The ground-state spin of Fe₆ as a strip of 4 edge-sharing triangles

All 6 sites are Fe³⁺ (s = 5/2). H = Σ J Sᵢ·Sⱼ over 9 bonds (model values, cm⁻¹):
J = 20 on 1–3, 2–4, 3–5, 4–6
J = 10 on 1–2, 2–3, 3–4, 4–5, 5–6
Without diagonalizing, which total spin from 0 to 15 has the least energy E(S)? M is the total Sᶻ.

Bounds are rounded outwards (lower ones down, upper ones up) unless marked “about”. Differences and the percentage come from the printed bounds.

Lieb–Mattis fails on the loop 1–2–3–1, with its 3 antiferromagnetic bonds. A best collinear state turns 2, 3, 6 down and frustrates 2–3, 4–5, for an energy −812.5 + 2×125 = −562.5 and |M| = 0.

S(A) sums the spins on the sites A, and a ⊗ b → c gives the sizes of two spins and of their sum. In a coupled state Sᵢ acts as gᵢS(A) (projection theorem), with g = 1 at first. Joining A to B adds the energy K times the product S(A)·S(B), where K = Σ J gᵢgⱼ over the bonds between them:
  Align S(1,5) to 5: g = 1/2.
  Align S(2,6) to 5: g = 1/2.
  S(2,6) with S₄, 5 ⊗ 5/2 → 5/2: product (8.75 − 30 − 8.75)/2 = −15, K = 2×20×(1/2) = 20, energy −300; g scales by (30 − 15)/8.75 = 12/7 and −5/7.
  S(2,4,6) with S₃, 5/2 ⊗ 5/2 → 5: product (30 − 8.75 − 8.75)/2 = 6.25, K = 10×(6/7) + 10×(−5/7) = 10/7, energy 125/14; g scales by 1/2 and 1/2.
  S(1,5) with S(2,3,4,6), 5 ⊗ 5 → 0: product (0 − 30 − 30)/2 = −30, K = 2×10×(3/7)×(1/2) + 2×20×(1/2)×(1/2) + 10×(−5/14)×(1/2) = 12.5, energy −375.
So min E ≤ −300 + 125/14 − 375 = −9325/14, with S = 0. A matrix-product state certifies E(0) ≤ −676.93. Any sector with a lower bound above that is out.

Split H − 86.5M into solvable pieces, whose minima add up to a lower bound. M′ is a piece's own M:
  5 S₁·S₂ − 19M′ is least at 5/2 ⊗ 5/2 → 3: 5×(−2.75) − 19×3 = −70.75; likewise S₅·S₆
  4 S₁·S₃ − 11.5M′ is least at 5/2 ⊗ 5/2 → 2: 4×(−5.75) − 11.5×2 = −46; likewise S₄·S₆
  4 S₂·S₄ − 4M′ is least at 5/2 ⊗ 5/2 → 0: 4×(−8.75) − 4×0 = −35; likewise S₃·S₅
  11 S₃·S(1,5) − 38.5M′ is least at 5/2 ⊗ 5 → 5/2: 11×(−15) − 38.5×(5/2) = −261.25; likewise S₄·S(2,6)
  2.5 S(1,2,3)² − 17.5M′ is least at spin 5/2: 2.5×8.75 − 17.5×(5/2) = −21.875; likewise S(4,5,6)²
  2.5 S(2,3,4)² − 7.5M′ is least at spin 1/2: 2.5×0.75 − 7.5×(1/2) = −1.875; likewise S(3,4,5)²
Bonds in several pieces get their full J: 2×5 = 10 on 1–2, 2–3, 3–4; 11 + 5 + 4 = 20 on 1–3, 2–4 (and bonds equivalent by symmetry). The pieces' fields total 38.5 + 19 + 17.5 + 11.5 = 86.5 on 1, 6; 38.5 + 19 + 17.5 + 7.5 + 4 = 86.5 on 2, 5; 38.5 + 17.5 + 11.5 + 2×7.5 + 4 = 86.5 on 3, 4. Subtract the squares' s(s+1) terms, 262.5. The sum is −2×70.75 − 2×46 − 2×35 − 2×261.25 − 2×21.875 − 2×1.875 − 262.5 = −1136, so at M = S, E(S) ≥ −1136 + 86.5S. That reaches −676.93 at S ≈ 5.31, and excludes S ≥ 6.

A moment bound minimizes ⟨H⟩ requiring only ⟨O†O⟩ ≥ 0 for spin polynomials O of a given degree (at degree 3, scalars and vectors on connected sites), and that S² acts as S(S+1) in the moments used. Optimality adds two facts about a sector's lowest state: ⟨[H, Sᵢ·Sⱼ×Sₖ]⟩ = 0, and ⟨[O, [H, O]]⟩ ≥ 0 for O = Σ c Sᵢ·Sⱼ. Certified bounds on E(S) (costs are for S = 0), with a dash where one wasn't run:
S | multiplets | degree 1 (9 moments, <0.1 s) ≥ | degree 2 (75, <0.1 s) ≥ | + optimality (75, <0.1 s) ≥ | + degree 3 (309, 1 s) ≥ | trial ≤
0 | 111 | −787.51 | −678.12 | −677.69 | −677.08 | −676.93
1 | 315 | −783.51 | −673.44 | −672.97 | −671.43 | −671.32
2 | 475 | −773.14 | −661.99 | – | – | –
3 | 575 | −754.48 | −642.78 | – | – | –
4 | 609 | −726.12 | −614.87 | – | – | –
5 | 581 | −686.37 | −576.43 | – | – | –
At S = 0 the degree 3 minimization didn't converge, so that bound holds but may be needlessly low.
The spins not listed are already excluded.

Degree 1 removes none; degree 2 removes S = 1 to 5. E(0) is enclosed to 0.15 cm⁻¹ (0.022% of 676.93). So the ground state has S = 0, as the collinear state suggests. The lowest level of another spin lies between −671.43 + 676.93 = 5.5 and −671.32 + 677.08 = 5.76 cm⁻¹ higher. In H − hM, no higher spin crosses before h = 5.5 cm⁻¹, about 5.9 T at g = 2 (0.9337 cm⁻¹ per tesla).

Uncertified, symmetrized ⟨Sᵢ·Sⱼ⟩ at S = 0 in the last relaxation (trial state in brackets), for one bond of each symmetry class: −7.09 (−7.09) on 1–2, −7.05 (−7.05) on 1–3, 5.26 (5.26) on 2–3, −7.66 (−7.66) on 2–4, −5.19 (−5.19) on 3–4.